Hydrogen in a hard sphere with a tetrahedral field and an electric field

In atomic units and without spin, H = ½p² − 1/r + 20(x²z − y²z) + 10z in the continuum ball r < 1, with ψ = 0 at its wall. Enclose E, the lowest level with L_z ≡ 1 mod 2 and odd parity in y. Levels are counted within that sector.

Bounds are rounded outwards (lower ones and floors down, upper ones up). Gaps come from the printed numbers.

Split off U = 20(x²z − y²z) + 10z, which is at least −7.7 − 10 = −17.7 in the ball. The rest separates, and local energies bound its first levels:
level | orbital (m) | at least | with U = −17.7
1 | 2p (1) | 8.22 | −9.48
2 | 3d (1) | 14.96 | −2.74
3 | 4f (1) | 22.89 | 5.19
4 | 4f (3) | 22.89 | 5.19
5 | 3p (1) | 27.47 | 9.77
6 | 5g (1) | 32.03 | 14.33
7 | 5g (3) | 32.03 | 14.33
8 | 4d (1) | 39.31 | 21.61

Try f = r(1 − r)Y(1, 1), where Y(ℓ, m) are normalized spherical harmonics with Condon–Shortley signs, taken real and going as sin mφ.
  (x²z − y²z)Y(1, 1) = r³[−(2√5/35)Y(2, 1) + (√210/105)Y(4, 3) + (√30/105)Y(4, 1)], and ⟨r³⟩ = 7/24.
  zY(1, 1) = r[(√5/5)Y(2, 1)], and ⟨r⟩ = 5/8.
With ⟨½p²⟩ = 21/2 and ⟨1/r⟩ = 7/4, E ≤ 10.5 − 1.75 ≤ 8.75, and the variance is 37.29. Temple's bound E ≥ ⟨H⟩ − variance/(ρ − ⟨H⟩) needs a floor ρ under level 2 but above ⟨H⟩, and −2.74 is too low.

To raise it, replace U by sU − 17.7(1 − s), so that every level rises with s. A floor ρ for one level then stays valid at larger s. There, each negative root of (H − ρ)v = μ(H − ρ)²v in a basis gives a floor ρ + 1/μ for one of the levels below (Lehmann). With 308 polynomials, and each s chosen beforehand from their Ritz values:
s | floor used | new floors, from level 1 | seconds, given the matrices
0.35 | 21.61 for level 8 | −3.36, 3.41, 11.30, 11.39, 15.92, 20.48, 20.54 | 0.06
0.55 | 20.48 for level 6 | 0.06, 6.88, 14.71, 14.93, 19.40 | 0.03
0.75 | 19.40 for level 5 | 3.44, 10.32, 18.06, 18.47 | 0.04
1 | 18.06 for level 3 | 7.59, 14.59 | 0.03
With ρ = 14.59 as the floor for level 2, the single function f gives E ≥ 8.750 − 37.29/5.84 ≥ 2.3. Four orthogonal functions, each normalized, do better:
function | row of H | row of H² | coefficient
r(1 − r)Y(1, 1) | 8.7500, 3.2920, 2.0470, −0.3039 | 113.850, 232.417, 51.384, 4.634 | 30
r(1 − r)(r − 5/8)Y(1, 1) | 3.2920, 30.4500, 0.6911, 1.6930 | 232.417, 1469.268, 47.527, 134.823 | −5
r²(1 − r)Y(2, 1) | 2.0470, 0.6911, 16.5000, 6.8756 | 51.384, 47.527, 420.066, 808.740 | −4
r²(1 − r)(r − 7/10)Y(2, 1) | −0.3039, 1.6930, 6.8756, 46.3571 | 4.634, 134.823, 808.740, 3847.295 | 1
That mixture has ⟨H⟩ ≈ 7405.2023/942 ≈ 7.8611, ⟨H²⟩ ≈ 62068.761/942 ≈ 65.890 and variance 4.09, so 7.25 ≤ E ≤ 7.87.

Lehmann's lower bound is Temple's for the best mixture. Here it and Ritz's upper bound use polynomials in r, x, y and z that vanish at the wall, and Δ ≈ 7.00 is the distance to level 2.
degree | functions | Lehmann from 14.59 | Ritz | gap/Δ | seconds, given the matrices
2 | 1 | 2.3 | 8.8 | 0.93 | 0.003
3 | 3 | 7.21 | 7.84 | 0.090 | 0.003
4 | 7 | 7.47 | 7.65 | 0.026 | 0.003
5 | 13 | 7.549 | 7.605 | 0.0080 | 0.003
6 | 22 | 7.5909 | 7.5941 | 4.6e-4 | 0.003
8 | 50 | 7.59252 | 7.59278 | 3.7e-5 | 0.005
10 | 95 | 7.5927583 | 7.5927615 | 4.6e-7 | 0.008
The first floor, −2.74, is below E itself.

The best function has ⟨x²z − y²z⟩ ≈ 0.0154 (f has 0) and ⟨z⟩ ≈ −0.157 (f has 0), and its largest weights are 0.9150 on Y(1, 1), 0.0802 on Y(2, 1), 0.0028 on Y(3, 1), 0.0013 on Y(4, 3) and 3.4e-4 on Y(4, 1) (uncertified).

Scaling the applied fields:
factor | steps in s | level 2's floor before | after | lower | upper
0.1 | 1 | 13.19 | 14.96 | 8.2168 | 8.2169
0.3 | 1 | 9.65 | 14.93 | 8.1664 | 8.1665
0.7 | 3 | 2.57 | 14.77 | 7.9144 | 7.9145
1 | 4 | −2.74 | 14.59 | 7.5927 | 7.5928
1.3 | 5 | −8.05 | 14.35 | 7.1577 | 7.1578